Stability against breakup of charges (+1, −1, +3, −3) of masses (5, 5, 3, 1)

Four point charges move in continuous three-dimensional space, with H = Σ pᵢ²/2mᵢ + Σᵢ<ⱼ qᵢqⱼ/rᵢⱼ and ħ = 1. Particles 1 to 4 have charges +1, −1, +3, −3 and masses 5, 5, 3, 1. E is the bottom of the spectrum, at zero total momentum. Labels such as 12 name groups of particles. Is there a bound state, and by how much?

All bounds are rounded outwards (lower ones down, upper ones up). Percentages come from the printed numbers and, except the first trial function's, are rounded down.

By the HVZ theorem the continuum starts at the lowest breakup into two fragments. A trial energy proves binding only against lower bounds on those. A fragment with no attraction counts as 0, and a pair with attraction −g/r and ν = 1/mᵢ + 1/mⱼ has −g²/(2ν). Triples are bounded below by a verified local energy (Barta) or by their pairs. Upper bounds come from Gaussians or from their own breakups. Rounded outwards:
12: g = 1, ν = 0.4, energy −1.25
14: g = 3, ν = 1.2, energy −3.75
23: g = 3, ν = 8/15, energy −8.4375
34: g = 9, ν = 4/3, energy −30.375
123: [−8.45112, −8.43750], not shown to be below its pair 23
124: [−3.75764, −3.75000], not shown to be below its pair 14
134: [−30.41824, −30.37500], not shown to be below its pair 34
234: [−30.42272, −30.37500], not shown to be below its pair 34

The breakups are:
fragments | their charges | energy
12 + 34 | 0, 0 | −31.625
234 + 1 | −1, +1 | [−30.42272, −30.37500]
134 + 2 | +1, −1 | [−30.41824, −30.37500]
14 + 23 | −2, +2 | −12.1875
123 + 4 | +3, −3 | [−8.45112, −8.43750]
124 + 3 | −3, +3 | [−3.75764, −3.75000]
13 + 24 | +4, −4 | 0
The lowest is 12 + 34.

A first trial function is exp(−Σ aᵢⱼrᵢⱼ²), with a₁₂ = 1.8, a₁₄ = 0.012, a₂₃ = 0.060, a₃₄ = 13 and the rest zero. Its kinetic energy is (3/2)Σaν ≈ (3/2)(1.8 × 0.4 + 0.012 × 1.2 + 0.060 × 8/15 + 13 × 4/3) ≈ 27.1. Each ⟨1/r⟩ is √(8/(πΩ)), where Ω is the pair's resistance in a network of conductances aᵢⱼ: Ω₁₂ = 0.5525, Ω₁₃ = 14.27, Ω₁₄ = 14.33, Ω₂₃ = 13.91, Ω₂₄ = 13.96, Ω₃₄ = 0.07686. The potential energy is −2.147 + 3 × 0.4224 − 3 × 0.4215 − 3 × 0.4279 + 3 × 0.4271 − 9 × 5.756 ≈ −54.0. The total, about −26.9, is 15% short of −31.62500.

Sums of such Gaussians, with every aᵢⱼ locally optimized as a random search adds terms, under a growing cap on their widths, give in ball arithmetic the upper bounds U. Margins are relative, and rounded down.
Gaussians | U | margin below −31.62500 | seconds
1 | −26.835 | −15.2% | 0.07
3 | −31.245 | −1.21% | 0.3
8 | −31.567 | −0.184% | 0.8
20 | −31.62176 | −0.0103% | 1.6
60 | −31.62422 | −0.00247% | 3.3
200 | −31.62451 | −0.00155% | 9.9
With one Gaussian, this search's gain over the function above is lost in the rounding.

The best U stays 4.9×10⁻⁴ above the fragments' upper bound, with ⟨r₁₄⟩ = 36 in the last trial state. So no binding is found, though these bounds don't exclude it. A separate splitting of H into triples gives E ≥ −31.95, so the binding energy is at most 0.325.